Ising model on the two-sublattice honeycomb lattice: how to share the energy among clusters

The infinite two-sublattice honeycomb lattice consists of the integer points (x, y) with x − y ≡ 1 (type A) or 2 (type B) mod 3, with metric R² = x² + xy + y². Each site has a spin σ = ±1, and H = Σ J σᵢσⱼ − Σ h σᵢ, counting each pair once, with couplings labelled by symmetry class.

class | R² | example | pairs per site
1 | 1 | (1,0) to (0,1), A–B | 3/2
2′ | 3 | (2,0) to (0,1), B–B | 3/2

Bound the ground-state energy per site, E₀, for (J₁, J₂′, h) = (5, 2, 3), (5, 3, 14) and (−12, 12, 23).

With spatial averages M = ⟨σ⟩ and C = ⟨σᵢσⱼ⟩, the energy per site is E = (3/2)J₁C₁ + (3/2)J₂′C₂′ − (1/2)hM_A − (1/2)hM_B. If a cluster's energy ε averages to E over its symmetry images, then E₀ ≥ min ε. Equal shares divide each coefficient by the number of such terms in the cluster. Optimized shares, from a linear program, move weight between terms that are congruent under the lattice's symmetries. Consistent marginals also allow differences of congruent products that are not in H, which average to zero too. Every bound is checked exactly on all states. The clusters need not be nested, and a site's letter also stands for its value.

sites | cluster | terms in M_A, M_B, C₁, C₂′ | states up to symmetry
6 | a (1,0), b (2,0), c (0,1), d (2,1), e (0,2), f (1,2) | 3, 3, 6, 3 | 20
7 | a (3,−2), b (1,−1), c (−1,0), d (1,0), e (2,0), f (0,1), g (1,2) | 1, 6, 3, 9 | 40
10 | a (1,−1), b (−1,0), c (1,0), d (2,0), e (−1,1), f (0,1), g (−2,2), k (0,2), l (1,2), m (−1,3) | 3, 7, 9, 12 | 208
11 | a (0,−1), b (1,−1), c (−1,0), d (1,0), e (2,0), f (−1,1), g (0,1), k (−2,2), l (0,2), m (1,2), o (−1,3) | 4, 7, 11, 12 | 1088

The 6-site cluster can be checked by hand. The table below lists its states up to symmetry, with their sums of the terms in M_A, M_B, C₁, C₂′, and their energies.
For (5, 2, 3), equal shares for (M_A, M_B, C₁, C₂′) are (−1/2, −1/2, 5/4, 1), which gives ε₁ ≥ −9/2.
For (5, 3, 14), equal shares are (−7/3, −7/3, 5/4, 3/2), which gives ε₂ ≥ −26/3.
For (−12, 12, 23), equal shares are (−23/6, −23/6, −3, 6), which gives ε₃ ≥ −82/3.

abcdef | sums of its terms | 4ε₁ | 12ε₂ | 6ε₃
++++++ | 3, 3, 6, 3 | 30 | −24 | −138
+++++− | 3, 1, 2, −1 | −2 | −100 | −164
++++−+ | 1, 3, 2, 3 | 14 | −28 | −20
++++−− | 1, 1, 2, −1 | 2 | −44 | −118
+++−−+ | −1, 3, −2, 3 | −2 | −32 | 98
+++−−− | −1, 1, 2, −1 | 6 | 12 | −72
++−++− | 3, −1, −2, −1 | −18 | −104 | −46
++−+−− | 1, −1, 2, −1 | 6 | 12 | −72
++−−++ | 1, 1, −2, −1 | −18 | −104 | −46
++−−+− | 1, −1, −2, −1 | −14 | −48 | 0
++−−−+ | −1, 1, −2, −1 | −14 | −48 | 0
++−−−− | −1, −1, 2, −1 | 10 | 68 | −26
+−−++− | 3, −3, −6, 3 | −18 | −36 | 216
+−−+−− | 1, −3, −2, 3 | 6 | 80 | 190
+−−−−+ | −1, −1, −2, −1 | −10 | 8 | 46
+−−−−− | −1, −3, 2, 3 | 30 | 196 | 164
−++−−+ | −3, 3, −6, 3 | −18 | −36 | 216
−++−−− | −3, 1, −2, −1 | −10 | 8 | 46
−+−−−− | −3, −1, 2, −1 | 14 | 124 | 20
−−−−−− | −3, −3, 6, 3 | 54 | 312 | 138

For (5, 2, 3), take σ = +1 on type A and σ = −1 on type B. Its moments (M_A, M_B, C₁, C₂′) are (1, −1, −1, 1), so E₀ ≤ −9/2. The table gives a lowest state of each cluster under equal shares, and its lower bounds. Gaps, in brackets, are relative to the ordering energy (a uniformly random configuration’s energy minus this one’s), 9/2. Consistent marginals gain nothing over optimized shares on these clusters. An entry “same” repeats the bound to its left.

sites | lowest state | equal | optimized
6 | ++−++− | −9/2 | same
7 | +−++−−+ | −10 (122%) | −9/2
10 | +−+−+−+++− | −37/7 (17%) | −9/2
11 | +−−+++−++−− | −867/154 (25%) | −9/2

So E₀ = −9/2. On 7 sites equal shares pick +−++−−+, which, averaged over the cluster's symmetries, gives ⟨be⟩ = 1 but ⟨ab⟩ = −1, although these are congruent.

For (5, 3, 14), take σ = −1 only at (2,0), (0,1), with periods (3,0), (0,3) (6-site √3×√3 cell). Its moments are (1, −1/3, −1/3, −1/3), so E₀ ≤ −26/3. Gaps, in brackets, are relative to the ordering energy, 26/3. Consistent marginals gain nothing over optimized shares on these clusters.

sites | lowest state | equal | optimized
6 | ++−++− | −26/3 | same
7 | +−++−−+ | −16 (85%) | −26/3
10 | +−+−+−+++− | −43/4 (24%) | −26/3
11 | ++−+−+−+++− | −453/44 (19%) | −26/3

So E₀ = −26/3. On 7 sites equal shares pick +−++−−+, which gives ⟨b⟩ = −1 but ⟨a⟩ = 1.

For (−12, 12, 23), take σ = −1 only at (0,1), with periods (3,0), (0,3) (6-site √3×√3 cell). Its moments are (1, 1/3, 1/3, −1/3), so E₀ ≤ −82/3. Gaps, in brackets, are relative to the ordering energy, 82/3. Consistent marginals gain nothing over optimized shares on these clusters.

sites | lowest state | equal | optimized
6 | +++++− | −82/3 | same
7 | −+−+++− | −71/2 (30%) | −82/3
10 | +−+−+++++− | −197/7 (3.0%) | −82/3
11 | ++++++−++++ | −2148/77 (2.1%) | −82/3

So E₀ = −82/3.

The linear programs for the two largest clusters took 0.08 s on 10 sites and 2 s on 11 sites.